Quantum free energy of a crystal with the caesium chloride structure at T = 1/2

An infinite crystal has lattice vectors (2, 0, 0), (0, 2, 0) and (0, 0, 2), with A of mass 3 at (0, 0, 0) and B of mass 1 at (1, 1, 1). Each pair along a unit vector n has energy ½κ(n·(u − u′))² in its displacements, with κ = 2 at distance √3 and κ = 1 at distance 2. With ħ and Boltzmann's constant 1, bound W, the excess of the quantum over the classical free energy per mode.

Bounds are rounded outwards (lower ones down, upper ones up), and the gaps between them come from the printed numbers.

W is the mean of g = T ln(sinh y/y), y = √x, over the eigenvalues x = ω² of D, the matrix of force constants with each row divided by the mass of its site. As a sum of T ln(1 + x/ν²) over Matsubara frequencies ν, g(x) has derivatives of alternating sign. Since (a − b)² ≤ 2a² + 2b² for each spring, x is at most twice the highest ω² of one atom with the rest clamped, so x ≤ 44/3.

Site A has eight springs of 2 to mass 1 and six springs of 1 to mass 3, so its own block of D has eigenvalues 22/9, 22/9, 22/9 and it adds to tr D² 3×(22/9)² + 8×4/3 + 6×1/9 = 790/27.
Site B has eight springs of 2 to mass 3 and six springs of 1 to mass 1, so its own block of D has eigenvalues 22/3, 22/3, 22/3 and it adds to tr D² 3×(22/3)² + 8×4/3 + 6×1 = 178.

For k = 0, 1, …, the moments mₖ = ⟨xᵏ⟩ begin 1, 44/9, 2798/81, 205448/729, 15985046/6561, then about 21716.2. The means of (44/3 − x)xᵏ begin 88/9, 3010/81, 163888/729, 11134090/6561, then about 14017.3. These means, and the rules and series below, use the unrounded moments.

A Gauss, Radau or Lobatto rule replaces the spectrum by a few weighted nodes with the same moments up to order K, fixing none, one or both ends of x's range as nodes. The others are the roots of a polynomial that is orthogonal under the weight which vanishes at those ends. The rule integrates a Hermite interpolant of g, whose remainder has one sign, so rules with a node at 0 give lower bounds and the others upper bounds.
K = 1: Lobatto gives (2/3) g(0) + (1/3) g(44/3), so W ≥ 0.298.
   Gauss gives g(44/9), so W ≤ 0.357.
K = 2: Radau gives (431/1399) g(0) + (968/1399) g(1399/198), so W ≥ 0.3398.
   Radau gives 0.899837 g(1505/396) + (431/4303) g(44/3) ≈ 0.255690 + 0.089811, so W ≤ 0.3456.
K = 3: Lobatto gives 0.24786 g(0) + 0.712840 g(6.04976) + 0.039299 g(44/3) ≈ 0 + 0.30621 + 0.03524, so W ≥ 0.34145.
   Gauss, from the roots of 11637x² − 123504x + 201818, gives 0.56349 g(2.0177) + 0.436507 g(8.59535) ≈ 0.089084 + 0.253213, so W ≤ 0.34230.
K = 4: Radau, from the roots of 143397x² − 1690770x + 3680231, gives 0.09990 g(0) + 0.5193028 g(2.880238) + 0.3808021 g(8.910595) ≈ 0 + 0.1144805 + 0.2276696, so W ≥ 0.342150.
   Radau, from the roots of 4021533x² − 40541420x + 61614207, gives 0.5309964 g(1.864697) + 0.4619922 g(8.216389) + 0.0070114 g(44/3) ≈ 0.0779169 + 0.2580154 + 0.0062868, so W ≤ 0.342220.

Gaps are relative to the last row's midpoint, W ≈ 0.342.
K | W ≥ | W ≤ | gap/W
5 | 0.342175 | 0.342188 | 0.0038%
6 | 0.3421851 | 0.3421865 | 0.00041%
7 | 0.34218538 | 0.34218559 | 6.1×10⁻⁵%
These rules and 12 exact moments took 0.6 s. The Wigner–Kirkwood series begins with about 0.4074 − 0.09595 + 0.04970 − 0.03223 ≈ 0.3289. At K = 6, knowing only x ≤ 88/3 gives W ≤ 0.3421871, and having no ceiling W ≤ 0.3421880, which multiply the gap by 1.4 and 2.1.

Doubling the mass of every A changes the moments to 1, 77/18, 9863/324, 711655/2916, 213691331/104976, …, and K = 7 then gives 0.29885220 ≤ W′ ≤ 0.29885233. The reduced isotopic partition-function ratio r per A has ln r = 6(W − W′)/T, so 0.5199966 ≤ ln r ≤ 0.5200007, where Bigeleisen and Mayer's first-order formula gives 0.611.